Sum-rule bounds on the polarizability of the triplet As⁺ ion

As⁺ is a free ion. Ĥ is the Coulomb Hamiltonian of 4 electrons in all 13 cc-pVDZ orbitals outside a frozen core of 28 electrons, where Hartree–Fock (ROHF) fills 4s² 4p². Its rounded integrals define a finite-basis problem, not the continuum one. Energies are in Eh, with totals counted from E(ROHF) = −2233.815 Eh. The spin-averaged Fock levels are 4s −1.007, 4p −0.452/−0.312, 5s 0.173, 5p 0.283 and 4d 0.345/0.347/0.355. Percentages are uncertified weights of vectors in excitations i → a of the ROHF determinant (only the largest are listed).

ψ is the lowest of 378 ³B₃g states (in D₂h). An excited state n, at ω above it, has strength s = |⟨n|Z|ψ⟩|², where Z sums the electrons' coordinates. Bound α_zz = 2Σs/ω in atomic units, from the sums m_k = Σsωᵏ, which are expectation values in ψ, and a sharp floor under ω. Bounds are rounded outwards. Widths are taken from the printed bounds; other table entries, intermediate steps and diagnostics use unrounded values.

Z takes ψ into 378 excited ³B₂u states, as 48% 4p → 4d, 29% 4s → 4p and 18% 4p → 5s. The lowest (88% 4s → 4p) has ω ≥ Δ = 0.321. Both ψ and Δ come from an untimed diagonalization, and are then verified. The sums are m₀ = 3.53879, m₁ = 2.22525, m₂ = 1.46054 and m₃ = 0.992561. Putting every ω at Δ gives Unsöld's α_zz ≤ 2m₀/Δ = 7.0776/0.321 ≈ 22.1. The mean is a₁ = m₁/m₀ = 0.62882, so by convexity α_zz ≥ 7.0776/0.62882 ≈ 11.25. With the variance b₁² = m₂/m₀ − a₁² ≈ 0.01731, the worst case is a 2×2 matrix with elements a₁, b₁ and a* that has one level at Δ. That needs a* = 0.321 + 0.01731/(0.62882 − 0.321) ≈ 0.3772, so α_zz ≤ 7.0776/(0.62882 − 0.01731/0.3772) ≈ 12.15. From m₃ the true element is a₂ ≈ 0.5814, and 7.0776/(0.62882 − 0.01731/0.5814) ≈ 11.81 is a lower bound again. In general the sums through m_2k fix k Lanczos steps, and α_zz = 2m₀/(a₁ − b₁²/(a₂ − b₂²/…)). As the derivatives of 1/ω alternate in sign, this is too low when cut off after a_k (Gauss), and too high when closed by the a* that puts a pole at Δ (Radau):
k | a_k | b_k | a* | α_zz ≥ | ≤ | width/middle
1 | 0.6288 | 0.1316 | 0.3772 | 11.25 | 12.15 | 7.7%
2 | 0.5814 | 0.3281 | 0.8484 | 11.81 | 11.99 | 1.5%
3 | 1.420 | 0.4699 | 0.7074 | 11.903 | 11.935 | 0.27%
4 | 1.466 | 0.8248 | 1.217 | 11.9161 | 11.9258 | 0.081%
5 | 1.829 | 0.7215 | 1.173 | 11.9212 | 11.9239 | 0.023%

The 5 steps take 0.4 ms. At k = 2, Gauss puts the rounded strengths 1.455 at 0.471 and 2.083 at 0.739, and Radau 0.412 at 0.321, 3.029 at 0.656 and 0.098 at 1.082. The uncertified spectrum's main lines are 0.611 at 0.511 (92% 4p → 5s), 0.992 at 0.687 (86% 4p → 4d) and 1.47 at 0.706 (82% 4p → 4d). Radau's pole at Δ gives 21% of its bound, and the real level 7.6% of α_zz. The upper side has 35% of the unrounded slack. The oscillator strengths sum to 2m₁ = 4.45, against 4 active electrons, and Kirkwood's continuum formula 4m₀²/4 = 12.52 is no lower bound here: it exceeds the upper one.

At a frequency ν < 0.321, 2/ω becomes 1/(ω − ν) + 1/(ω + ν). At k = 5, the ν² coefficient of α_zz lies in [42.86, 43.21], and α_zz(ν) in:
ν | k = 1 | k = 2 | k = 5
0.096 | [11.5, 12.7] | [12.17, 12.44] | [12.3358, 12.3429]
0.19 | [12.3, 14.8] | [13.41, 14.22] | [13.839, 13.894]
0.29 | [14.2, 29.2] | [16.6, 25.7] | [19.2, 21.6]